Three spin-½ fermions in a tilted lattice of four wells, in one dimension

Three spin-½ fermions (ħ = m = 1) move in the continuum between hard walls at x = ±4, in the potential v(x) = cos(πx) + 0.05x. They have the Gaussian repulsion w(r) = 0.5 exp(−r²). E is the lowest doublet, and E′ the lowest quartet.

Bounds, including those on one-particle levels and Onsager's cost, are rounded outwards (lower ones down, upper ones up). Gaps come from the printed numbers.

The lowest one-particle levels are:
orbital | free wavenumber | energy to first order in v | certified at least
1 | (1/8)π | 0.077 + 0 | −0.053
2 | (1/4)π | 0.308 + 0 | 0.180
3 | (3/8)π | 0.694 + 0 | 0.469
4 | (1/2)π | 1.234 − 0.500 | 0.749
Dropping w gives E ≥ −2 × 0.053 + 0.180 = 0.074.

Onsager: w is positive definite, so the three particles with countercharges 0.7, 0.9 and 0.7 at −2.75, −0.75 and 1.5 have energy ≥ 0, self-terms included. In place of their repulsion, v gains 0.7w(|x + 2.75|) + 0.9w(|x + 0.75|) + 0.7w(|x − 1.5|), at a cost of ½(3 + 0.7² + 0.9² + 0.7²)w(0) + 0.63w(2) + 0.63w(2.25) + 0.49w(4.25) ≤ 1.206. The new levels give E ≥ 2 × 0.282 + 0.441 − 1.206 = −0.201, worse than dropping w.

A preliminary trial state gives E ≤ 0.33. Bazley's inequality w ≥ P[P(w + c)⁻¹P]⁻¹P − c holds for any projection P and shift c > 0. If P keeps the orbital products with energy under the cutoff 0.33 + 3c, all others stay at or above 0.33, and a finite matrix gives the bound. Projected singly, the pairs in the orbitals (1,1,2), even or odd under exchange, would trade means for harmonic means:
pair | number | ⟨w⟩ | 1/⟨1/(w + 0.1)⟩ − 0.1
(1,1) even | 1 | 0.175 | 0.074
(1,2) odd | 1.5 | 0.096 − 0.078 ≈ 0.018 | 0.009
(1,2) even | 0.5 | 0.096 + 0.078 ≈ 0.174 | 0.074
First order is about 0.074 + 0.175 + 1.5 × 0.018 + 0.5 × 0.174 ≈ 0.363. The cutoff 0.63 keeps five doublets and gives 0.231. The best trial state's main configurations in the first eight orbitals have these uncertified weights.
orbitals | energy | in that matrix's lowest state | in the best trial state
(1,1,2) | −2 × 0.053 + 0.180 = 0.074 | 0.9879 | 0.9498
(1,2,3) | −0.053 + 0.180 + 0.469 = 0.596 | 0.0096 | 0.0232
(2,3,3) | 0.180 + 2 × 0.469 = 1.118 | left out | 0.0076
(1,1,4) | −2 × 0.053 + 0.749 = 0.643 | left out | 0.0057
(1,1,3) | −2 × 0.053 + 0.469 = 0.363 | 0.0025 | 0.0036
(1,2,4) | −0.053 + 0.180 + 0.749 = 0.876 | left out | 0.0026
(2,3,4) | 0.180 + 0.469 + 0.749 = 1.398 | left out | 0.0015
all others | – | under 0.0005 | 0.0060

Rayleigh–Ritz gives upper bounds, and gaps are relative to w's effect, 0.251.
c | cutoff | states | lower | upper | gap | time
0.1 | 0.63 | 5 | 0.23 | 0.35 | 48% | 40 ms
0.3 | 1.23 | 14 | 0.298 | 0.333 | 14% | 40 ms
1 | 3.33 | 41 | 0.3210 | 0.3265 | 2.2% | 50 ms
2 | 6.33 | 103 | 0.32468 | 0.32529 | 0.24% | 60 ms
5 | 15.33 | 416 | 0.3251184 | 0.3251246 | 0.0025% | 0.17 s
So 0.3251184 ≤ E ≤ 0.3251246. The trial state has ⟨Σw⟩ ≈ 0.213 and largest natural occupations 1.958, 0.998, 0.039, 0.004.

The same method encloses the other state.
state | bound without w | main orbitals and weight | lower | upper | minus E
lowest quartet | 0.596 | (1,2,3), 99% | 0.6693829 | 0.6693880 | [0.3442583, 0.3442696]

Other repulsions give:
w | E | E′ − E
0.05 exp(−r²) | [0.10373, 0.10374] | [0.50118, 0.50120]
0.125 exp(−r²) | [0.14496, 0.14497] | [0.47118, 0.47120]
0.25 exp(−r²) | [0.20971, 0.20972] | [0.42470, 0.42472]
0.75 exp(−r²) | [0.42346, 0.42348] | [0.27888, 0.27891]